The mean square radius and mean inverse square radius of an electron screened by a frozen 1s cloud, for l = 1

One particle moves in the 3D continuum with H = −½∇² + V, where V = −5/r + (−1/r − 11/2) exp(−11r). Its lowest state with angular momentum l = 1 is ψ, with energy E₀. Enclose the mean square radius ⟨r²⟩ and the mean inverse square radius ⟨1/r²⟩, using trial functions that are r exp(−κr) times a polynomial of n terms. Bounds are rounded outwards. Widths are taken from the printed bounds; other table entries, intermediate steps and diagnostics use unrounded values.

The bound τ is rounded up, except where it multiplies another number. The table's energies E and the margin after “within” are rounded up too.

The cloud's potential is positive, so V ≥ −6/r, and the second l = 1 level is at least that Coulomb problem's, β = −2.

Take the radial trial function φ = (1 + r/10)g, with g = r exp(−8r/3). Averages over the density g²r² are [rᵏ exp(−μr)] = (131072/729)(k + 4)!/(16/3 + μ)^(k + 5). Hφ = hg, with h = 2/(15r) − 293/90 − 16r/45 + (−1/r − 28/5 − 11r/20) exp(−11r). The squared norm is 1 + 3/16 + 27/2560 = 3067/2560, while [(1 + r/10)h] ≈ 8/45 − 1459/450 − 613/960 − 3/80 − 0.01515774 − 0.02115896 − 0.001261356 − 2.295904×10⁻⁵ ≈ −3.77809 and [h²] ≈ 11.9412. So E ≈ −3.1535, which before rounding leaves the variance σ² ≈ 0.022378. By Temple and Eckart, φ's angle to ψ has tan θ ≤ τ = σ/(β − E) = 0.14959/1.1535 ≈ 0.1297.

A small angle alone does not bound an unbounded A. But expanding ⟨ψ|A|φ⟩ about either state shows that their means differ by at most τ(Δ + Δ_ψ), where Δ and Δ_ψ are the standard deviations of A in φ and ψ. For A = r², φ has ⟨A⟩ = 110781/98144 ≈ 1.129 and ⟨A²⟩ ≈ 2.3730, so Δ = 1.048. The gap limits ψ's spread: Aψ's excited part has the energy ½⟨A′²⟩, so Δ_ψ² ≤ ⟨A′²⟩/(2(β − E)) = 1.734⟨r²⟩. The unknown X = ⟨r²⟩ then obeys X ≤ 1.265 + 0.1708√X, so X ≤ 1.472. From below, A ≥ 0 is enough (Weinhold): ⟨A⟩ ≥ ⟨ψ|A|φ⟩²/1.129 ≥ (1.129 − 0.1297×1.048)²/(1.129(1 + τ²)) ≈ 0.8588.

For A = 1/r², Hardy's inequality for l = 1 gives A ≤ 8T/9. For l = 1, the kinetic energy T obeys T/2 − 6/r ≥ −9, so T ≤ 2(H + 9). The error δ = φ − ψ cos θ has ‖δ‖² ≤ τ²/(1 + τ²) = 0.01654 and, by Temple, ⟨δ|H − E₀|δ⟩ = E − E₀ ≤ σ²/(β − E) = 0.0194. So ⟨δ|T|δ⟩ ≤ 2(0.0194 + 0.0165×5.846) < 0.233. In φ, ⟨A⟩ = 914816/414045 ≈ 2.209, and since √⟨A⟩ is a norm, cos θ √⟨A⟩ in ψ is within 0.455 of 1.486. That gives [1.06, 3.83].

Each row takes the round κ with the least τ, in a range set by a numerical estimate of ⟨r⟩, with round coefficients up to n = 2 and Ritz vectors beyond, all evaluated in exact rationals. The times leave out the search:
n | κ | ms | E | σ | τ | ⟨r²⟩ in φ | in ψ | ⟨1/r²⟩ in φ | in ψ
1 | 8/3 | 0.6 | −3.14668 | 0.182 | 0.159 | 1.055 | [0.74, 1.47] | 2.370 | [0.97, 4.50]
2 | 8/3 | 1 | −3.15353 | 0.150 | 0.130 | 1.129 | [0.85, 1.48] | 2.209 | [1.06, 3.83]
3 | 3 | 2 | −3.15457 | 0.0773 | 0.0670 | 1.171 | [1.02, 1.35] | 2.168 | [1.52, 2.94]
4 | no smaller τ found | – | – | – | – | – | – | – | –
6 | 7/2 | 6 | −3.15464 | 0.0193 | 0.0167 | 1.172 | [1.135, 1.215] | 2.170 | [2.00, 2.35]
8 | 11/3 | 9 | −3.15464 | 0.00215 | 0.00187 | 1.1719 | [1.1677, 1.1766] | 2.170 | [2.150, 2.190]
12 | 9/2 | 18 | −3.15464 | 0.000469 | 0.000407 | 1.1719 | [1.1709, 1.1729] | 2.1702 | [2.1659, 2.1745]

The last intervals are 0.17% and 0.40% of their middles wide. Finite differences (uncertified) give ⟨r²⟩ = 1.172 and ⟨1/r²⟩ = 2.170, and the rest of the spectrum from −1.4, so β keeps 66% of the gap. The worked φ's true tan θ is 0.020, against 0.13. For ⟨r²⟩, the true Δ_ψ is 1.10, against the last row's bound of 1.43.